Weighted Anderson clusters for the spin-2 Heisenberg J₁–J₃ chain

Each site n ∈ ℤ has a spin Sₙ of length 2 (ħ = 1), and

H = Σₙ [Sₙ·Sₙ₊₁ + 1.5 Sₙ·Sₙ₊₃].

Bound the ground-state energy per site, e, by sharing each coupling among its copies in a finite cluster, equally and then optimally.

Gaps and percentage ranges come from the printed, rounded bounds, and the ranges are rounded outwards (lower ends down, upper ends up).

If the translates of K add up to H, then e is at least K's lowest level. All bounds are verified and rounded outwards. On S₁…S₄, equal shares give

K = (1/3) (S₁·S₂ + S₂·S₃ + S₃·S₄) + (3/2) S₁·S₄.

The lowest sectors of K begin at −12.8734 for total spin 0 (5 multiplets), −12.458 for 1 (12), −11.619 for 2 (16) and −10.333 for 3 (17). So e ≥ −12.874.

The lowest multiplet has ⟨S₁·S₂⟩ = −4.14, ⟨S₂·S₃⟩ = −5.52 and ⟨S₃·S₄⟩ = −4.14. To first order, moving part of a positive coupling to a copy with a higher mean raises the level. Optimizing and rounding gives

K = 0.6 S₁·S₂ − 0.2 S₂·S₃ + 0.6 S₃·S₄ + 1.5 S₁·S₄.

The lowest sectors of K begin at −12.503 for total spin 0, −12.488 for 1, −12.382 for 2 and −11.952 for 3. So e ≥ −12.503. This cluster's −12.502 in the table below uses the shares before rounding.

Matrix-product states of bond dimension χ give e ≤ −10.354 (χ = 2), −10.680 (χ = 4), −10.827 (χ = 8), −10.883 (χ = 16), −10.903 (χ = 32) and −10.907 (χ = 48). The table has each cluster's lower bound with equal shares, that level's total spin, and the bound with optimized shares. A gap is the distance to −10.907 as a fraction of |e| ≈ 10.907.

cluster | states | equal shares | total spin | gap | optimized | gap | time
S₁…S₄ | 625 | −12.874 | 0 | 18% | −12.502 | 15% | 0.02 s
S₁…S₅ | 3125 | −12.016 | 2 | 10% | −12.007 | 10% | 0.04 s
S₁…S₆ | 15625 | −12.041 | 0 | 10% | −12.007 | 10% | 0.4 s

So −12.007 ≤ e ≤ −10.907. The lower bound comes from the row S₁…S₆, whose shares are listed below.

On S₁…S₆, the rounded shares below, listed from left to right, prove e ≥ −12.007. At the optimum, some state of the lowest level gives all copies of a term one mean. The means are uncertified.

term | copies' means at equal shares | new shares | common mean at the optimum | trial state
Sₙ·Sₙ₊₁ | −4.33, −4.15, −3.99, −4.15, −4.33 | 0.08, 0.24, 0.32, 0.26, 0.1 | −4.154 | −4.262
Sₙ·Sₙ₊₃ | −5.29, −5.12, −5.29 | 0.48, 0.52, 0.5 | −5.235 | −4.431

The classical energy is −10, so fluctuations deepen it by 9.0 to 20.1%. Linear spin-wave theory gives −10.8915, above [−12.007, −10.907].

With coupling J on Sₙ·Sₙ₊₃, the cluster S₁…S₄ has these rounded best shares. The upper bounds use χ ≤ 16.

J | equal-share bound | shares of Sₙ·Sₙ₊₁ | e ≥ | e ≤
0.375 | −6.876 | 0.345, 0.31, 0.345 | −6.876 | −6.112
0.75 | −8.815 | 0.45, 0.1, 0.45 | −8.751 | −7.643
2.25 | −17.063 | 0.6, −0.2, 0.6 | −16.396 | −14.229
3 | −21.330 | 0.6, −0.2, 0.6 | −20.432 | −17.626